Levels of a harmonic trap with a soft Coulomb centre, bounded by its classical partition function

In the continuum in three dimensions, H = −½∇² + V(r) (ħ = 1, unit mass), with V(r) = r²/2 + 2/√(1 + r²). Bound the lowest level E for ℓ = 0, 1, 2, 3, 7, 8 and 9, from integrals of the Boltzmann factor e^(−tV). Errors, in brackets, are relative to the kinetic energy.

Bounds are rounded outwards (lower ones down, upper ones up). Errors come from the printed numbers, unless stated otherwise.

Dividing out r^ℓ makes each of these levels a ground state in D = 3 + 2ℓ dimensions. There the classical partition function is Z = cJ/(0.5t)^(D/2), with J = ∫r^(D−1) e^(−tV) dr and c = 2^(1−D)/Γ(D/2). Golden–Thompson gives e^(−tE) ≤ Z for every t (Symanzik's bound). One can instead bound the kinetic energy by the density's entropy (log-Sobolev), and then use Gibbs' variational principle. That raises the bound to E ≥ (D ln(e/2) − ln Z)/t, which is exact for an oscillator. For comparison, Hardy's inequality gives E ≥ min[V + 0.125(D − 2)²/r²]. From above, ψ = e^(−tV/2) has the energy ⟨V⟩ + 0.125t²⟨V′²⟩, where V′ = r − 2r/(1 + r²)^(3/2). Integrals are enclosed in interval arithmetic, and errors are measured from the middle of a validated node count's interval.

For ℓ = 0, D = 3, c = 1/(2√π) and 2.8219 < E < 2.8220, with a kinetic energy near 0.603.
- Hardy's inequality gives the minimum of V + 0.125/r², at r ≈ 0.98, so E ≥ 2.038 (130%).
- Symanzik, at t = 3.6: J ≈ 0.001059 and ln Z ≈ −8.998, so E ≥ 2.499 (54%).
- Log-Sobolev, at t = 2.5: J ≈ 0.011088, so tE is at least about 0.9206 + 6.1021, and E ≥ 2.809 (2.1%). Numerically, Gibbs' step causes 77% of the unrounded error.
- The trial state, at t = 2.2: ⟨V⟩ ≈ 2.2575 and ⟨V′²⟩ ≈ 1.00173, so E ≤ 2.864 (7.0%).

The log-Sobolev bound in the other sectors:
ℓ | c | t | J | ln Z | lower
1 | 1/(12√π) | 2.3 | 0.0346173 | −6.77008 | 3.6105 (0.73%)
2 | 1/(120√π) | 2.2 | 0.1337569 | −7.705174 | 4.4787 (0.31%)
3 | 1/(1680√π) | 2.16 | 0.593744 | −8.86655 | 5.3834 (0.15%)
7 | 1/(518918400√π) | 2.07 | 1305.411 | −13.757761 | 9.16630 (0.020%)
8 | 1/(17643225600√π) | 2.06 | 12132.51 | −15.043147 | 10.13269 (0.014%)
9 | 1/(670442572800√π) | 2.05 | 126035.1 | −16.318526 | 11.10362 (0.0097%)

The other two lower bounds, the trial state's upper bound, and the true level with its uncertified kinetic energy:
ℓ | Hardy | Symanzik | trial state | E between | ⟨T⟩
1 | 2.71 (84%) | 3.04 (54%) | 3.646 (2.6%) | 3.61841 and 3.61842 | 1.08
2 | 3.54 (60%) | 3.65 (53%) | 4.501 (1.1%) | 4.48360 and 4.48361 | 1.58
3 | 4.42 (46%) | 4.29 (52%) | 5.398 (0.54%) | 5.38661 and 5.38662 | 2.09
7 | 8.17 (24%) | 7.01 (52%) | 9.1699 (0.068%) | 9.167125 and 9.167126 | 4.11
8 | 9.14 (22%) | 7.71 (53%) | 10.1355 (0.047%) | 10.133317 and 10.133318 | 4.61
9 | 10.11 (19%) | 8.41 (53%) | 11.1058 (0.033%) | 11.104117 and 11.104118 | 5.12

Hardy beats Symanzik for ℓ = 3, 7, 8 and 9, but never beats log-Sobolev here.